Bazley against Temple for masses 1.2, 1 and 20 and charges −1, −1 and 3

In the 3D continuum (ħ = 1), three particles with masses 1.2, 1 and 20 and charges −1, −1 and 3 have
H = 5p₁²/12 + p₂²/2 + p₃²/40 + 1/r₁₂ − 3/r₁₃ − 3/r₂₃.
E is the bottom of the spectrum at zero total momentum.

Final and intermediate bounds are rounded outwards (lower ones down, upper ones up), with the masses around a fixed centre rounded up. Gaps come from the printed bounds.

1. Bazley's projection. Since p₃² = (p₁ + p₂)² = p₁²/5 − p₂²/4 + (5/4)(0.8p₁ + p₂)², the kinetic energy is at least that of masses 1.19 and 1.02 around a fixed centre. Without 1/r₁₂ the ground state is exp(−3.57r₁₃ − 3.06r₂₃), at −5.355 − 4.59 = −9.945, and the next level is 3.4425 higher. That alone gives E ≥ −9.945. The bare ground state has ⟨r₁₂⟩ = 3/7.14 + 3/6.12 − (3·3.57² + 7·3.57·3.06 + 3·3.06²)/(2·6.63³) ≤ 0.6654, so by Cauchy–Schwarz 1/r₁₂ is at least 1/0.6654 times its projector. That lifts this one state and leaves the next level where it is.
E ≥ −9.945 + min(1/0.6654, 3.4425) ≥ −8.443. It also shows that H's second level is at least −6.503.

2. Unscreened exponents. For ψ = exp(−3.4r₁₃ − 2.86r₂₃),
Hψ/ψ = −2819987/300000 + 1/(300r₁₃) + 0.003/r₂₃ + 1/r₁₂ − 0.4862·cos θ, with θ the angle at 3.
1/r₁₃ has mean and standard deviation 3.4, and 1/r₂₃ has 2.86; cos θ has mean 0 and variance 1/3. These are independent. Particle 2's cloud has the potential 1/r − (2.86 + 1/r)e^(−5.72r), and ⟨1/r₁₂²⟩ = ∫k dk/((1 + k²/46.24)(1 + k²/32.7184))².
⟨1/r₁₂⟩ = 3.4·2.86·(3.4² + 3·3.4·2.86 + 2.86²)/6.26³ ≈ 1.93880
⟨1/r₁₂²⟩ = 2·9.724²·19.7396/3.3804² − 8·9.724⁴·ln(3.4/2.86)/3.3804³ ≈ 6.42484, so Var(1/r₁₂) ≈ 2.6659
⟨1/(r₁₂r₁₃)⟩ = 3.4²·2.86·9.12/6.26² ≈ 7.69432, so their covariance is about 1.1024
⟨1/(r₁₂r₂₃)⟩ = 2.86²·3.4·9.66/6.26² ≈ 6.85550, so their covariance is about 1.3105
⟨cos θ/r₁₂⟩ = 9.724²/6.26³ ≈ 0.38545
H's mean is −2819987/300000 + (1/300)·3.4 + 0.003·2.86 + 1.93880, between −7.442 and −7.441, so E ≤ −7.441. Its variance, about ((1/300)·3.4)² + (0.003·2.86)² + 0.4862²/3 + 2.6659 + (1/150)·1.1024 + 0.006·1.3105 − 0.9724·0.38545, is at most 2.386.
Temple's inequality, mean − variance/(second level − mean), gives E ≥ −7.442 − 2.386/(7.441 − 6.503) ≥ −9.986.

3. Screened exponents. For ψ = exp(−3.1r₁₃ − 2.5r₂₃),
Hψ/ψ = −22577/3000 − 157/(600r₁₃) − 0.375/r₂₃ + 1/r₁₂ − 0.3875·cos θ.
1/r₁₃ has mean and standard deviation 3.1, and 1/r₂₃ has 2.5.
⟨1/r₁₂⟩ = 3.1·2.5·(3.1² + 3·3.1·2.5 + 2.5²)/5.6³ ≈ 1.72594
⟨1/r₁₂²⟩ = 2·7.75²·15.86/3.36² − 8·7.75⁴·ln(3.1/2.5)/3.36³ ≈ 5.09561, so Var(1/r₁₂) ≈ 2.1167
⟨1/(r₁₂r₁₃)⟩ = 3.1²·2.5·8.1/5.6² ≈ 6.20544, so their covariance is about 0.85503
⟨1/(r₁₂r₂₃)⟩ = 2.5²·3.1·8.7/5.6² ≈ 5.37508, so their covariance is about 1.0602
⟨cos θ/r₁₂⟩ = 7.75²/5.6³ ≈ 0.34201
H's mean is −22577/3000 − (157/600)·3.1 − 0.375·2.5 + 1.72594, between −7.549 and −7.548, so E ≤ −7.548. Its variance, about ((157/600)·3.1)² + (0.375·2.5)² + 0.3875²/3 + 2.1167 − (157/300)·0.85503 − 0.75·1.0602 − 0.775·0.34201, is at most 2.196.
Temple's inequality gives E ≥ −7.549 − 2.196/(7.548 − 6.503) ≥ −9.651.

4. Retuned exponents, aimed at Temple's bound. For ψ = exp(−3.27r₁₃ − 2.63r₂₃),
Hψ/ψ = −8.35407 − 0.1115/r₁₃ − 0.2385/r₂₃ + 1/r₁₂ − 0.430005·cos θ.
1/r₁₃ has mean and standard deviation 3.27, and 1/r₂₃ has 2.63.
⟨1/r₁₂⟩ = 3.27·2.63·(3.27² + 3·3.27·2.63 + 2.63²)/5.9³ ≈ 1.817767
⟨1/r₁₂²⟩ = 2·8.6001²·17.6098/3.776² − 8·8.6001⁴·ln(3.27/2.63)/3.776³ ≈ 5.652580, so Var(1/r₁₂) ≈ 2.3483
⟨1/(r₁₂r₁₃)⟩ = 3.27²·2.63·8.53/5.9² ≈ 6.891222, so their covariance is about 0.94712
⟨1/(r₁₂r₂₃)⟩ = 2.63²·3.27·9.17/5.9² ≈ 5.958330, so their covariance is about 1.1776
⟨cos θ/r₁₂⟩ = 8.6001²/5.9³ ≈ 0.36012
H's mean is −8.35407 − 0.1115·3.27 − 0.2385·2.63 + 1.817767, between −7.529 and −7.528, so E ≤ −7.528. Its variance, about (0.1115·3.27)² + (0.2385·2.63)² + 0.430005²/3 + 2.3483 − 0.223·0.94712 − 0.477·1.1776 − 0.86001·0.36012, is at most 1.854.
Temple's inequality gives E ≥ −7.529 − 1.854/(7.528 − 6.503) ≥ −9.338.

Result: −8.443 ≤ E ≤ −7.548. Relative to the trial state's total binding, 7.548, the gaps are 31.8% (no repulsion), 11.9% (Bazley), 32.3% (Temple, unscreened exponents), 27.9% (Temple, screened exponents) and 23.7% (Temple, retuned exponents). A large basis gives −7.595 (uncertified), 0.848 above the lower bound and 0.047 below the upper. By Eckart's inequality, the ground state's weight in exp(−3.1r₁₃ − 2.5r₂₃) is at least (7.548 − 6.503)/(8.443 − 6.503) ≥ 0.53.

Second case. Three particles with masses 1.2, 1 and 20 and charges −3/4, −1 and 3 have
H = 5p₁²/12 + p₂²/2 + p₃²/40 + 3/(4r₁₂) − 9/(4r₁₃) − 3/r₂₃.

1. Bazley's projection. Since p₃² = (p₁ + p₂)² = −p₁²/4 + p₂²/5 + 0.8((5/4)p₁ + p₂)², the kinetic energy is at least that of masses 1.22 and 0.991 around a fixed centre. Without 3/(4r₁₂) the ground state is exp(−2.745r₁₃ − 2.973r₂₃), at −3.088125 − 4.4595 = −7.547625, and the next level is 2.31609375 higher. That alone gives E ≥ −7.548. The bare ground state has ⟨r₁₂⟩ = 3/5.49 + 3/5.946 − (3·2.745² + 7·2.745·2.973 + 3·2.973²)/(2·5.718³) ≤ 0.7669, so by Cauchy–Schwarz 3/(4r₁₂) is at least (3/4)/0.7669 times its projector.
E ≥ −7.547625 + min((3/4)/0.7669, 2.31609375) ≥ −6.570. It also shows that H's second level is at least −5.232.

2. Unscreened exponents. For ψ = exp(−2.55r₁₃ − 2.86r₂₃),
Hψ/ψ = −7.1662275 + 0.0025/r₁₃ + 0.003/r₂₃ + 3/(4r₁₂) − 0.36465·cos θ, with θ the angle at 3.
1/r₁₃ has mean and standard deviation 2.55, and 1/r₂₃ has 2.86; cos θ has mean 0 and variance 1/3. These are independent. Particle 2's cloud has the potential 1/r − (2.86 + 1/r)e^(−5.72r), and ⟨1/r₁₂²⟩ = ∫k dk/((1 + k²/26.01)(1 + k²/32.7184))².
⟨1/r₁₂⟩ = 2.55·2.86·(2.55² + 3·2.55·2.86 + 2.86²)/5.41³ ≈ 1.683967
⟨1/r₁₂²⟩ = 2·7.293²·14.6821/1.6771² − 8·7.293⁴·ln(2.86/2.55)/1.6771³ ≈ 4.842852, so Var(1/r₁₂) ≈ 2.0071
⟨1/(r₁₂r₁₃)⟩ = 2.55²·2.86·8.27/5.41² ≈ 5.254814, so their covariance is about 0.96070
⟨1/(r₁₂r₂₃)⟩ = 2.86²·2.55·7.96/5.41² ≈ 5.672713, so their covariance is about 0.85657
⟨cos θ/r₁₂⟩ = 7.293²/5.41³ ≈ 0.33591
H's mean is −7.1662275 + 0.0025·2.55 + 0.003·2.86 + (3/4)·1.683967, between −5.889 and −5.888, so E ≤ −5.888. Its variance, about (0.0025·2.55)² + (0.003·2.86)² + 0.36465²/3 + (9/16)·2.0071 + 0.00375·0.96070 + 0.0045·0.85657 − 0.546975·0.33591, is at most 0.9972.
Temple's inequality, mean − variance/(second level − mean), gives E ≥ −5.889 − 0.9972/(5.888 − 5.232) ≥ −7.410.

3. Screened exponents. For ψ = exp(−2.2r₁₃ − 2.7r₂₃),
Hψ/ψ = −71579/12000 − 23/(75r₁₃) − 0.165/r₂₃ + 3/(4r₁₂) − 0.297·cos θ.
1/r₁₃ has mean and standard deviation 2.2, and 1/r₂₃ has 2.7.
⟨1/r₁₂⟩ = 2.2·2.7·(2.2² + 3·2.2·2.7 + 2.7²)/4.9³ ≈ 1.5121505
⟨1/r₁₂²⟩ = 2·5.94²·12.13/2.45² − 8·5.94⁴·ln(2.7/2.2)/2.45³ ≈ 3.9105943, so Var(1/r₁₂) ≈ 1.6240
⟨1/(r₁₂r₁₃)⟩ = 2.2²·2.7·7.6/4.9² ≈ 4.1364765, so their covariance is about 0.80975
⟨1/(r₁₂r₂₃)⟩ = 2.7²·2.2·7.1/4.9² ≈ 4.7425989, so their covariance is about 0.65979
⟨cos θ/r₁₂⟩ = 5.94²/4.9³ ≈ 0.29991
H's mean is −71579/12000 − (23/75)·2.2 − 0.165·2.7 + (3/4)·1.5121505, between −5.951 and −5.950, so E ≤ −5.950. Its variance, about ((23/75)·2.2)² + (0.165·2.7)² + 0.297²/3 + (9/16)·1.6240 − 0.46·0.80975 − 0.2475·0.65979 − 0.4455·0.29991, is at most 0.9272.
Temple's inequality gives E ≥ −5.951 − 0.9272/(5.950 − 5.232) ≥ −7.243.

4. Retuned exponents, aimed at Temple's bound. For ψ = exp(−2.36r₁₃ − 2.77r₂₃),
Hψ/ψ = −1557163/240000 − 62/(375r₁₃) − 0.0915/r₂₃ + 3/(4r₁₂) − 0.32686·cos θ.
1/r₁₃ has mean and standard deviation 2.36, and 1/r₂₃ has 2.77.
⟨1/r₁₂⟩ = 2.36·2.77·(2.36² + 3·2.36·2.77 + 2.77²)/5.13³ ≈ 1.59085
⟨1/r₁₂²⟩ = 2·6.5372²·13.2425/2.1033² − 8·6.5372⁴·ln(2.77/2.36)/2.1033³ ≈ 4.32476, so Var(1/r₁₂) ≈ 1.7940
⟨1/(r₁₂r₁₃)⟩ = 2.36²·2.77·7.9/5.13² ≈ 4.63123, so their covariance is about 0.87682
⟨1/(r₁₂r₂₃)⟩ = 2.77²·2.36·7.49/5.13² ≈ 5.15369, so their covariance is about 0.74704
⟨cos θ/r₁₂⟩ = 6.5372²/5.13³ ≈ 0.31654
H's mean is −1557163/240000 − (62/375)·2.36 − 0.0915·2.77 + (3/4)·1.59085, between −5.939 and −5.938, so E ≤ −5.938. Its variance, about ((62/375)·2.36)² + (0.0915·2.77)² + 0.32686²/3 + (9/16)·1.7940 − 0.248·0.87682 − 0.13725·0.74704 − 0.49029·0.31654, is at most 0.7861.
Temple's inequality gives E ≥ −5.939 − 0.7861/(5.938 − 5.232) ≥ −7.053.

Result: −6.570 ≤ E ≤ −5.950. Relative to the trial state's total binding, 5.950, the gaps are 26.9% (no repulsion), 10.4% (Bazley), 24.5% (Temple, unscreened exponents), 21.7% (Temple, screened exponents) and 18.5% (Temple, retuned exponents). A large basis gives −5.977 (uncertified). By Eckart's inequality, the ground state's weight in exp(−2.2r₁₃ − 2.7r₂₃) is at least (5.950 − 5.232)/(6.570 − 5.232) ≥ 0.53.